Gap between bands −2 and −1 in the continuum model of graphene twisted by 1.1°, with a sublattice mass

Write wave vectors in the basis of two unit moiré reciprocal vectors, the second 60° anticlockwise of the first, so that G has integer entries and K = (1/3, 1/3). In one valley and in meV, layer 1 has 330 σ·p + 10 σz with p = k + G + K, and layer 2 has 330 σ·p with p = k + G − K. Tunnelling from 2 to 1 is T = Σ (60 + 120 σ·n) exp(iq·r), over q = (−1/3, −1/3), (2/3, −1/3), (−1/3, 2/3), where n is q's direction turned anticlockwise by 90°. Number the bands in order as …, −1, 1, …, continuing from the bare cones. Bound Δ = min E₋₁(k) − max E₋₂(k).

Bounds, including those on ‖W‖ and |k| below, are rounded outwards (lower ones down, upper ones up). Percentages and bounds on Δ come from the printed numbers.

T is 60 times one sum of three phases on its diagonal, and 120 times two others off it, and the three sums' squared sizes add up to 9. So W, which is all of H but the kinetic term, has ‖W‖ ≤ 3√(60² + 120²) + 10 ≤ 413.

H has no lowest level, so a truncated matrix A gives no bound by itself. In the window |E| < 140, and for |k| ≤ 0.578, an omitted wave keeps a margin d = 330(|G ± K| − 0.578) − 413 − 140. If every d is positive, the omitted block of H − E has an inverse between ±1/d, even while W is being switched on. So by the Schur complement, with N states kept, bands −2 and −1 lie between levels N/2 − 1 and N/2 of A − R and the same levels of A + R, where R = Σ W|p⟩⟨p|W/d over the omitted states. A bound counts only if it falls inside the window. Where a coarse search puts the edges:

states | least d | E₋₂ at (1/12, −1/12), in A | certified | E₋₁ at Γ, in A | certified
24 | 330(√(7/3) − 0.578) − 553 ≈ −240 | −60.42 | no bound | −12.16 | no bound
48 | 330(√(13/3) − 0.578) − 553 ≈ −57 | −59.07 | no bound | −11.95 | no bound
108 | 330(√(25/3) − 0.578) − 553 ≈ 209 | −59.079 | [−59.095, −59.063] | −11.769 | [−11.788, −11.750]

In A, E₋₂ is too low with 24 states, and E₋₁ is too low with 24 or 48 states. Threefold rotations leave 1/3 of the zone, a polygon with corners Γ = (0, 0), M′ = (1/2, −1/2), M = (0, 1/2), K′ = (2/3, −1/3) and K = (1/3, 1/3).

k | bare cones | E₋₂ | E₋₁
Γ | −191, −191 | [−61.4, −61.3] | [−11.8, −11.7]
M′ | −95, −95 | [−115.4, −115.0] | [−4.6, −4.4]
K | −191, 0 | [−117.2, −116.6] | [−3.2, −2.8]
K′ | −191, 0 | [−117.1, −116.5] | [−3.3, −2.9]

A is affine in k. On a triangle, the top Ritz value of A + R in the centre's states up to band −2 is convex, and so greatest at a corner. Six triangles give E₋₂ ≤ −28.7:

corners | top Ritz value there
Γ, M, (1/6, 1/6) | −28.7, −109.7, −79.2
Γ, (1/3, −1/6), K | −31.5, −66.3, −100.7
Γ, M′, (1/3, −1/6) | −28.7, −109.8, −79.2
(1/6, 1/6), M, K | −79.8, −110.0, −111.3
(1/3, −1/6), M′, K′ | −79.7, −110.0, −111.2
(1/3, −1/6), K′, K | −75.8, −102.8, −88.5

For E₋₁, add to A − R a large multiple of the projector on the centre's states up to band −2. By its rank, the least eigenvalue is still at most the level that bounds E₋₁. That is concave, and so least at a corner. Six triangles give E₋₁ ≥ −35.9:

corners | least eigenvalue there
Γ, M, (1/6, 1/6) | −29.9, −19.0, −9.5
Γ, (1/3, −1/6), K | −35.9, −14.9, −30.1
Γ, M′, (1/3, −1/6) | −29.9, −19.2, −9.4
(1/6, 1/6), M, K | −10.7, −12.4, −8.8
(1/3, −1/6), M′, K′ | −10.7, −12.5, −8.9
(1/3, −1/6), K′, K | −13.1, −18.2, −30.4

Conversely, E₋₂ ≥ −58.989 at about (0.005, 0.068), found by the bisection below, and E₋₁ ≤ −11.750 at Γ, so Δ ≤ 47.239. The slack is the distance to that, as a share of its size. Now bisect the worst cell repeatedly, each half keeping its parent's bound if that is better.

triangles | max E₋₂ ≤ | min E₋₁ ≥ | Δ ≥ | slack | time
6 + 6 | −28.7 | −35.9 | −7.2 | 115% | 0.2 s
24 + 24 | −57.9 | −14.1 | 43.8 | 7.3% | 1.1 s
100 + 100 | −58.930 | −11.789 | 47.141 | 0.21% | 4.8 s

So 47.141 ≤ Δ ≤ 47.239 meV. Discarding the cells whose bounds rule them out puts the maximum within 0.079 of (0.005, 0.068) and the minimum within 0.073 of Γ, up to symmetry.